Spin- and valley-polarized electrons in graphene's n = 1 Landau level at ν = 1/4 with Coulomb repulsion: bounds in the thermodynamic limit

Spin- and valley-polarized electrons are restricted to graphene's n = 1 Landau level of the infinite plane, at filling ν = 1/4. In units of the magnetic length ℓ and e²/ℓ, the potential's Fourier transform is 2πf(q)/q with f = 1, the level's form factor is F(q) exp(−q²/4) with F = 1 − (1/4) q², and a uniform background cancels the q = 0 term. Bound e, the least energy per particle of a translation-invariant state.

Bounds are rounded outwards (lower ones down, upper ones up). Gaps come from the printed numbers.

A full level has the exchange energy −X, with X = ½∫ f F² exp(−q²/2) dq ≈ 0.43083 (rounded up), and uniform Hartree–Fock has e₀ = −νX ≈ −0.1077. Fourier components b_G of the local filling add Σ b_G² U(G)/(2ν), where U is the direct minus the exchange potential. These periodic states (the crystals are triangular), averaged over translations, bound e from above. Each shows its first shells with |b_G| > 0.002, with U at the unrounded G, and r collects the other shells and the rounding.
Stripes of wave number 1.3, G ≈ 1.30, 2.60, 3.90: e₀ + 2·[2·0.225²·(−0.594) + 2·0.159²·(−0.458) + 2·0.075²·(−0.281) + r] ≤ −0.284, with r ≈ −0.002.
Electron crystal, G ≈ 1.35, 2.33, 2.69: e₀ + 2·[6·0.159²·(−0.607) + 6·0.064²·(−0.511) + 6·0.041²·(−0.441) + r] ≤ −0.3263, with r ≈ −0.000221.
Two-electron bubbles, G ≈ 0.95, 1.65, 1.90: e₀ + 2·[6·0.154²·(−0.364) + 6·0.041²·(−0.627) + 6·0.009²·(−0.596) + r] ≤ −0.251, with r ≈ −0.0133.
Three-electron bubbles, G ≈ 0.78, 1.35, 1.56: e₀ + 2·[6·0.153²·(−0.106) + 6·0.037²·(−0.607) + 6·0.005²·(−0.630) + r] ≤ −0.179, with r ≈ −0.016.

The pair projector on relative angular momentum m has the Fourier transform 4π L_m(q²) exp(−q²/2), with Laguerre's L_m. A positive-definite interaction costs at least its Hartree energy less its self-energy, which for that projector is ν − (−1)^m per particle. Pairs with even m don't occur, so their energies can be changed freely, and the others can be lowered. So add any pair energies w_m with w_m ≤ 0 for odd m and P(q) = f F² + 2q Σ w_m L_m(q²) ≥ 0 for q ≥ 0. Then e ≥ −X − (3/4) Σ_even w_m + (5/4) Σ_odd w_m.
With w₀, …, w₂ = −0.129, −0.057, 0, Σ w_m L_m(x) = −0.186 + 0.057 x, at x = q². An exact root count shows P ≥ 0, with a local minimum of 6.3×10⁻⁵ at q ≈ 1.64. So e ≥ −0.43083 + (−3/4)·(−0.129) + (5/4)·(−0.057) ≥ −0.4054.
With w₀, …, w₄ = −0.2644, −0.1207, −0.0519, −0.0104, 0.0001, Σ w_m L_m(x) = −0.4473 + 0.2553 x − 0.0825 x²/2! + 0.01 x³/3! + 0.0001 x⁴/4!, at x = q². An exact root count shows P ≥ 0, with local minima of 0.00025 at q ≈ 1.41 and 0.013 at q ≈ 2.81. So e ≥ −0.43083 + (−3/4)·(−0.3162) + (5/4)·(−0.1311) ≥ −0.3576.

The table gives the best such bound, with w_m to six places, as more m are used, so its rows are separate certificates that can beat the more coarsely rounded working above. It also describes the dual optimum (uncertified): the rings where P = 0, which carry all its structure factor, and its pairs per particle in each channel, which would be 1/2 without correlations.
m ≤ | e ≥ | gap | first rings, q | pairs, m = 1, 3, … | time
0 | −0.4309 | 48% | – | – | 90 ms
2 | −0.4054 | 36% | 1.63 | 0 | 0.5 s
4 | −0.3572 | 14% | 1.41, 2.83 | 0, 0 | 0.4 s
6 | −0.3533 | 12% | 1.37, 2.57, 3.94 | 0, 0, 3×10⁻⁵ | 0.4 s
8 | −0.3533 | 12% | 1.37, 2.57, 3.94 | 0, 0, 1×10⁻⁵, 3.66 | 0.2 s
12 | −0.3529 | 12% | 1.36, 2.50, 3.27 | 0, 0, 0.17, 3.01 | 0.5 s
20 | −0.3525 | 12% | 1.35, 2.28, 2.68 | 0, 0, 0.30, 2.63 | 0.5 s
32 | −0.3524 | 12% | 1.35, 2.20, 2.59 | 0, 0, 0.32, 2.58 | 1 s
So −0.3524 ≤ e ≤ −0.3263, with the lower bound from the row m ≤ 32, whose own certificate isn't printed. Gaps are shares of e₀ − (−0.3263) = 0.2186, and include the trial state's error.

Other fillings, with m ≤ 20:
ν | e ≥ | e ≤ | best state tried
1/6 | −0.2992 | −0.2868 | electron crystal
1/3 | −0.3890 | −0.3462 | electron crystal
2/5 | −0.4081 | −0.3544 | electron crystal
1/2 | −0.4262 | −0.3613 | electron crystal